Combining N-representability conditions on a budget: 10 electrons in 8 orbitals of the molecule C₂H₇BOS (SMILES BSOCC) with its O–C4 bond stretched to 2.90 Å

The molecule C₂H₇BOS (SMILES BSOCC, with its heavy atoms numbered from the left), with its O–C4 bond stretched from 1.41 to 2.90 Å. Bond lengths in Å: B–S 1.73; S–O 1.69. We keep 10 electrons in 8 delocalized RHF/6-31G* orbitals, named by their main parts, and freeze the other 38. Filled in the mean field: 1 = s(O) + σ(S–O), 2 = s(O) − σ(S–O), 3 = p(O) + π(B–S), 4 = σ(O–C4), 5 = p(O) − π(B–S). Empty: 6 = σ*(O–C4), 7 = π*(B–S), 8 = σ*(S–O).

H = Σ h_pq E_pq + ½ Σ (pq|rs)(E_pq E_rs − δ_qr E_ps), where E_pq = a_p†a_q + b_p†b_q, and a and b annihilate up and down electrons. Our bounds are for this finite model, defined by these rounded integrals, with h_pq = h_qp, (pq|rs) = (qp|rs) = (rs|pq) and all others zero. Repulsion integrals under 15 were replaced by their mean field. All energies are in millihartree.
h11 = −5997, h22 = −4995, h33 = −4663, h44 = −4586, h55 = −3551, h66 = −2503, h77 = −2072, h88 = −4087, h12 = −61, h16 = −123, h18 = 613, h24 = 29, h26 = −97, h28 = −727, h35 = −1042, h37 = −30, h46 = −1204, h57 = −420
(11|11) = 746, (11|22) = 629, (11|33) = 592, (11|44) = 601, (11|55) = 409, (11|66) = 294, (11|77) = 221, (11|88) = 552, (22|22) = 606, (22|33) = 513, (22|44) = 507, (22|55) = 387, (22|66) = 266, (22|77) = 229, (22|88) = 511, (33|33) = 527, (33|44) = 476, (33|55) = 401, (33|66) = 250, (33|77) = 238, (33|88) = 468, (44|44) = 551, (44|55) = 336, (44|66) = 334, (44|77) = 192, (44|88) = 434, (55|55) = 386, (55|66) = 194, (55|77) = 290, (55|88) = 397, (66|66) = 509, (66|77) = 128, (66|88) = 233, (77|77) = 436, (77|88) = 259, (88|88) = 523
(12|12) = 129, (13|13) = 100, (14|14) = 108, (15|15) = 41, (16|16) = 26, (18|18) = 84, (23|23) = 29, (24|24) = 29, (25|25) = 16, (28|28) = 124, (34|34) = 20, (35|35) = 140, (37|37) = 17, (38|38) = 22, (46|46) = 121, (48|48) = 18, (57|57) = 49, (58|58) = 18
(11|16) = 23, (11|18) = −124, (11|24) = −15, (11|26) = 20, (11|28) = 142, (11|35) = 195, (11|37) = 15, (11|46) = 191, (11|57) = 55, (22|12) = 28, (22|16) = 17, (22|18) = −46, (22|26) = 22, (22|28) = 99, (22|35) = 129, (22|46) = 146, (22|57) = 54, (33|16) = 16, (33|18) = −74, (33|26) = 17, (33|28) = 76, (33|35) = 132, (33|46) = 138, (33|57) = 54, (44|12) = 43, (44|16) = 18, (44|18) = −84, (44|28) = 115, (44|35) = 153, (44|46) = 136, (44|57) = 40, (55|12) = −15, (55|18) = −25, (55|35) = 15, (55|46) = 85, (55|57) = 43, (66|12) = 23, (66|14) = 22, (66|18) = −25, (66|28) = 44, (66|35) = 60, (66|46) = −74, (66|57) = 21, (66|68) = 22, (77|12) = −29, (77|28) = −34, (77|35) = −48, (77|37) = 15, (77|46) = 37, (77|57) = −54, (88|12) = −51, (88|18) = −69, (88|26) = 18, (88|28) = 32, (88|35) = 64, (88|37) = −15, (88|46) = 122, (88|57) = 59, (88|68) = −18
(12|18) = 37, (12|28) = 67, (12|35) = 53, (12|37) = 18, (12|46) = 15, (13|15) = 61, (13|25) = 23, (13|38) = −15, (13|58) = −22, (14|16) = 51, (14|24) = 24, (14|48) = −21, (18|28) = −49, (18|35) = −55, (18|46) = −40, (28|35) = 101, (28|37) = 26, (28|46) = 48, (35|37) = 28, (35|46) = 61, (37|57) = −22

What is the best lower bound on the energy E of the lowest singlet that we can find, if the conditions that we add to P, Q and G may cost 8000 in all? The variational 2-RDM (two-electron reduced density matrix) lower bound, or bootstrap, is a semidefinite program. Its unknowns are the one- and two-body moments (expectation values), and it minimizes ⟨H⟩ under conditions that the true state meets. The moments that it finds, the minimizer, need not be those of any state. They can be taken real, and averaged over spin rotations and the changes of orbitals' signs that leave H unchanged. We start with the sum rules ⟨N⟩ = 10, ⟨E_pq N⟩ = 10⟨E_pq⟩ and ⟨S²⟩ = 0, and with ⟨O†O⟩ ≥ 0 for every O that removes two electrons (the P condition), adds two (Q) or moves one (G).

For orbital 1, say, n1 = E11, m1 = 2 − n1, S1 is its spin, and z1, s1 and d1 project on zero, single and double occupation. A configuration lists the number of electrons in each orbital. The upper bound comes from a truncated configuration-interaction (CI) trial state, here multireference CISD (up to two electrons moved from 22222000, 22212100 or 22202200), at −26657.749. Its main configurations, with their weights rounded down, are 22222000 84.9%, 22212100 6.0%, 22202200 5.5%, 20222002 0.79%, 21212101 0.75%, 22220020 0.45%. We build several such states with the help of full CI, which is affordable here, and pick one with a small error. Full CI also guides the search, by showing how much is left to gain. Numbers are computed in floating point unless they are called proved. Proved bounds are rounded outwards. Unproved energies and gains can be off by 1 in their last digit, as we round them so that they add up. Working uses the printed numbers, an expectation value given without working uses the unrounded moments, and a 0 may be a small number rounded.

P, Q and G give −26664.126, which leaves a gap of 6.377. We show a few of the moments, rounded, in units of 10⁻⁴. We mostly pick ones that differ a lot from the trial state's, or that a test below depends on.
moment | meaning | trial state | minimizer
m4m5 | holes in σ(O–C4) times holes in orbital 5 | 15 | 189
m5n6 | holes in orbital 5 times electrons in σ*(O–C4) | 16 | 227
m5n7 | holes in orbital 5 times electrons in π*(B–S) | 240 | 395
m5n8 | holes in orbital 5 times electrons in σ*(S–O) | 17 | 375
n6n8 | electrons in σ*(O–C4) times electrons in σ*(S–O) | 156 | 549
E53 | an electron from orbital 3 to orbital 5 | 39 | 46
E53m4 | an electron from orbital 3 to orbital 5, times holes in σ(O–C4) | 8 | 112
Against the trial state, the minimizer changes the terms of H that move no electrons by +12.56. Among the others, it saves most on moving an electron from orbital 3 to orbital 5 (−3.35), then an electron from σ(O–C4) to σ*(O–C4) (−2.90), then two electrons from orbitals 2 and 3 to π*(B–S) and σ*(S–O) (−2.81).
With K = n6 + n7 + n8 electrons excited, ⟨K(K − 1)⟩/⟨K⟩ would be 1 for double excitations alone. It is 0.79 in the trial state and 1.24 in the minimizer, whose excitations come in larger bunches.

Erdahl's T1 condition is ⟨O†O + OO†⟩ ≥ 0 for any sum O of products of three annihilators. The three-body terms cancel. T2 is like T1, but for products of a creator followed by two annihilators. The negative eigenvalues of the whole T1 matrix, over spin orbitals, add up to −1862 in those units, with most weight on products of the orbitals 248 (13%), 567 (13%), 578 (10%) and 367 (10%). Those of T2 add up to −8772, led by 6†28 (4%), 8†67 (3%), 2†58 (2%) and 2†57 (2%).

To find the numbered tests, we scan thousands of simple inequalities at the minimizer, and pick a few that it breaks, favouring short ones with a large estimated gain.

(1) This tests the amplitude for moving an electron from orbital 3 to orbital 5 with the T2 operators u = E47a3, v = E47a5 and w = E67a5, writing (u,v) for ⟨u†v + vu†⟩.
(u,u) = ⟨m3 − ½ m3m4 − ½ m3n7 + ½ m4n7 − 2 S4·S7⟩ = 92 − ½(83) − ½(124) + ½(37) − 2(3) = 1
(v,v) = ⟨m5 − ½ m4m5 + ½ m4n7 − ½ m5n7 − 2 S4·S7⟩ = 270 − ½(189) + ½(37) − ½(395) − 2(3) = −9.5, which is already impossible
(w,w) = ⟨n7 + ½ m5n6 − ½ m5n7 − ½ n6n7 − 2 S6·S7⟩ = 236 + ½(227) − ½(395) − ½(40) − 2(7) = 118
(u,v) = ⟨−E53 + ½ E53m4 + ½ E53n7⟩ = −46 + ½(112) + ½(95) = 57.5
(u,w) = ⟨−½ E64E35⟩ = −½(48) = −24
(v,w) = ⟨½ E64m5 + E74E67⟩ = ½(80) + (−7) = 33
For O = 2u − 2v + w, (O,O) = 4(1) + 4(−9.5) + 118 − 8(57.5) + 4(−24) − 4(33) = −604, which is impossible. The trial state gives 185.

(2) An odd number of electrons in orbitals 3, 5 and 6 leaves a net spin. With Y = m3 + m5 − n6 − 2 n7 + 1 and T = S3 + S5 + S6, Y + 2Tz is odd, so its square is at least 1, and averaging over rotations gives 3Y² + 4T² ≥ 3.
⟨Y²⟩ = ⟨1 + 3 m3 + 3 m5 − n6 + 2 z3 + 2 z5 + 2 d6 + 8 d7 + 2 m3m5 − 2 m3n6 − 4 m3n7 − 2 m5n6 − 4 m5n7 + 4 n6n7⟩ = 10000 + 3(92) + 3(270) − 2040 + 2(19) + 2(96) + 2(619) + 8(86) + 2(92) − 2(142) − 4(124) − 2(227) − 4(395) + 4(40) = 8732
⟨T²⟩ = ⟨¾ s3 + ¾ s5 + ¾ s6 + 2 S3·S5 + 2 S3·S6 + 2 S5·S6⟩ = ¾(53) + ¾(77) + ¾(802) + 2(−1) + 2(−9) + 2(−32) = 615
⟨3Y² + 4T² − 3⟩ = 3(8732) + 4(615) − 30000 = −1344, which is impossible. The trial state gives 241.

(3) This tests the amplitude for moving an electron from orbital 3 to orbital 5 with the T2 operators u = E47a3, v = E47a5 and w = E43a7.
(u,u) = ⟨m3 − ½ m3m4 − ½ m3n7 + ½ m4n7 − 2 S4·S7⟩ = 92 − ½(83) − ½(124) + ½(37) − 2(3) = 1
(v,v) = ⟨m5 − ½ m4m5 + ½ m4n7 − ½ m5n7 − 2 S4·S7⟩ = 270 − ½(189) + ½(37) − ½(395) − 2(3) = −9.5, which is already impossible
(w,w) = ⟨m3 − ½ m3m4 − ½ m3n7 + ½ m4n7 − 2 S3·S4⟩ = 92 − ½(83) − ½(124) + ½(37) − 2(2) = 3
(u,v) = ⟨−E53 + ½ E53m4 + ½ E53n7⟩ = −46 + ½(112) + ½(95) = 57.5
(u,w) = ⟨−½ m3 + ¼ m3m4 + ¼ m3n7 − ¼ m4n7 + S3·S4 − S3·S7 + S4·S7⟩ = −½(92) + ¼(83) + ¼(124) − ¼(37) + 2 − (−30) + 3 = 31.5
(v,w) = ⟨½ E53 − ½ E54E43 + ½ E73E57⟩ = ½(46) − ½(57) + ½(−27) = −19
For O = 2u − 2v − w, (O,O) = 4(1) + 4(−9.5) + 3 − 8(57.5) − 4(31.5) + 4(−19) = −693, which is impossible. The trial state gives 135.

(4) An odd number of electrons in orbitals 1, 2, 6 and 8 leaves a net spin. With Y = m1 + m2 + n6 − n8 − 1 and T = S1 + S2 + S6 + S8, Y + 2Tz is odd, so 3Y² + 4T² ≥ 3.
⟨Y²⟩ = ⟨1 − m1 − m2 − n6 + 3 n8 + 2 z1 + 2 z2 + 2 d6 + 2 d8 + 2 m1m2 + 2 m1n6 − 2 m1n8 + 2 m2n6 − 2 m2n8 − 2 n6n8⟩ = 10000 − 69 − 384 − 2040 + 3(480) + 2(15) + 2(104) + 2(619) + 2(166) + 2(27) + 2(67) − 2(110) + 2(273) − 2(629) − 2(549) = 8913
⟨T²⟩ = ⟨¾ s1 + ¾ s2 + ¾ s6 + ¾ s8 + 2 S1·S2 + 2 S1·S6 + 2 S1·S8 + 2 S2·S6 + 2 S2·S8 + 2 S6·S8⟩ = ¾(40) + ¾(176) + ¾(802) + ¾(148) + 2(−10) + 2(−1) + 2(−16) + 2(−26) + 2(−103) + 2(−1) = 560.5
⟨3Y² + 4T² − 3⟩ = 3(8913) + 4(560.5) − 30000 = −1019, which is impossible. The trial state gives 226.

Three sets in braces give the orbitals for each of O's three factors. Doublet or quartet limits O to that spin. We can ask that a few orbitals have a positive reduced density matrix, with only the electron numbers and spins that the other orbitals can complete. Its higher moments are new unknowns, shared with any other condition on those orbitals. Three-positivity is ⟨O†O⟩ ≥ 0 for every O with terms of degree one and three, with the three-body moments as new unknowns.
A condition's cost is its number of Lagrange multipliers: one for an equation or inequality, and r(r + 1)/2 for each spin block with r rows, which makes 6304 for P, Q and G. Its least eigenvalue is that of its matrix at the current minimizer, in the moments' units, with a row for each distinct product of operators. Its gain is the rise in the bound when we add it and solve again. A density matrix has a row for each allowed state. Higher moments are chosen to make the least eigenvalue as large as possible, even where kept conditions share them.
These are the candidates, each tried on its own. Some come from the tests. The others are of types drawn at random, with any orbitals picked from many choices for a large estimated gain, at this minimizer or at the one with another candidate added.
condition | cost | least eigenvalue | gain
(a) T2 on {4}†{7}{3,5} | 13 | −35 | 0.190
(b) density matrix of {3,5,6,7} | 902 | −1.2 | 1.228
(c) density matrix of {3,4,5,7} | 902 | −0.98 | 0.991
(d) three-positivity on {2,6,8} | 1094 | −22 | 0.315
(e) density matrices of {1,2,6,8} and {2,4,6,8} | 1804 | −1.8 | 1.739
(f) T2 on {2,4,6,8}†{2,6,8}{2,4,6,8} | 2130 | −58 | 0.530
(g) doublet T2 on {1,2,4,6,8}†{2,6,8}{4,6,8} | 2485 | −61 | 0.728
(h) T2 on {2,3,4,5,7,8}†{5,7}{2,3,5} | 2676 | −49 | 0.595

Do the gains add? We try some pairs.
conditions | cost | sum of their gains | gain together
(a) and (b) | 915 | 1.418 | 1.228
(a) and (g) | 2498 | 0.918 | 0.782
(a) and (h) | 2689 | 0.785 | 0.595
(b) and (h) | 3578 | 1.823 | 1.550
(c) and (d) | 1996 | 1.306 | 1.165
(c) and (g) | 3387 | 1.719 | 1.542
(c) and (h) | 3578 | 1.586 | 1.358
(d) and (f) | 3224 | 0.845 | 0.553
(d) and (g) | 3579 | 1.043 | 0.759
(d) and (h) | 3770 | 0.910 | 0.756
(e) and (g) | 4289 | 2.467 | 1.773
(f) and (h) | 4806 | 1.125 | 0.931
Of these pairs, (e) and (g) overlap most, by 0.694. No pair gains much more than its parts.

These are all the combinations that fit the budget and leave no room for another candidate.
conditions | cost | sum of their gains | gain together
(a), (b), (c), (d), (e) and (f) | 6845 | 4.993 | 2.563
(a), (b), (c), (d), (e) and (g) | 7200 | 5.191 | 2.614
(a), (b), (c), (d), (e) and (h) | 7391 | 5.058 | 2.685
(a), (b), (c), (d), (f) and (g) | 7526 | 3.982 | 1.740
(a), (b), (c), (d), (f) and (h) | 7717 | 3.849 | 1.793
(a), (b), (c), (g) and (h) | 6978 | 3.732 | 1.924
(a), (b), (d), (g) and (h) | 7170 | 3.056 | 1.902
(a), (b), (e), (f) and (g) | 7334 | 4.415 | 2.560
(a), (b), (e), (f) and (h) | 7525 | 4.282 | 2.620
(a), (b), (e), (g) and (h) | 7880 | 4.480 | 2.659
(a), (c), (d), (g) and (h) | 7170 | 2.819 | 1.804
(a), (c), (e), (f) and (g) | 7334 | 4.178 | 2.506
(a), (c), (e), (f) and (h) | 7525 | 4.045 | 2.568
(a), (c), (e), (g) and (h) | 7880 | 4.243 | 2.607
(a), (d), (e), (f) and (g) | 7526 | 3.502 | 1.783
(a), (d), (e), (f) and (h) | 7717 | 3.369 | 2.109
(a), (f), (g) and (h) | 7304 | 2.043 | 1.139
We keep (a), (b), (c), (d), (e) and (h). Adding up the separate gains would have chosen (a), (b), (c), (d), (e) and (g), and lost 0.071.

The gap is now 3.692. What is still wrong with the minimizer?
moment | meaning | trial state | minimizer
m5 | holes in orbital 5 | 140 | 256
m5n8 | holes in orbital 5 times electrons in σ*(S–O) | 17 | 241
n7n8 | electrons in π*(B–S) times electrons in σ*(S–O) | 18 | 257
E53 | an electron from orbital 3 to orbital 5 | 39 | 45
E64 | an electron from σ(O–C4) to σ*(O–C4) | −2384 | −2373
Against the trial state, the minimizer changes the terms of H that move no electrons by +10.90. Among the others, it saves most on moving an electron from σ(O–C4) to σ*(O–C4) (−2.57), then an electron from orbital 3 to orbital 5 (−1.90), then two electrons from orbitals 2 and 3 to π*(B–S) and σ*(S–O) (−1.70).
⟨K(K − 1)⟩/⟨K⟩ is 1.03, against 0.79 in the trial state.

The negative eigenvalues of T1 add up to −363, led by 388 (8%), 588 (7%), 368 (6%) and 257 (6%). Those of T2 add up to −2652, led by 8†27 (4%), 2†38 (3%), 4†46 (3%) and 8†28 (3%).

T2′ extends T2 by letting each of its two squares add its own single annihilators, on any of the same orbitals, to O.
Leaving out each addition in turn would lose 0.000, 0.117, 0.065, 0.000, 1.018 and 0.122. So three-positivity on {2,6,8}, for one, could now be dropped. For comparison, P, Q and G would leave 4.062 with all of T1 at a cost of 15792, or 1.201 with all of T2′ at a cost of 164856.

For the conditions that we kept, the Lagrange multipliers write H as a constant plus terms with nonnegative expectation values (a sum-of-squares certificate, too long to print). Rounding them and the trial state, checking in exact arithmetic and rounding the result outwards proves −26661.442 ≤ E ≤ −26657.748.
Evaluating the certificate in the trial state shows where the remaining gap is, rounded so as to add up: 0.147 in P, 0.567 in Q, 2.117 in G, 0.255 in the density matrix of {3,5,6,7}, 0.109 in the density matrix of {3,4,5,7}, 0.372 in the density matrices of {1,2,6,8} and {2,4,6,8} and 0.125 in T2 on {2,3,4,5,7,8}†{5,7}{2,3,5}. The other conditions have under 0.001 each. Full CI gives −26658.349, so 0.600 of the gap is the trial state's own error.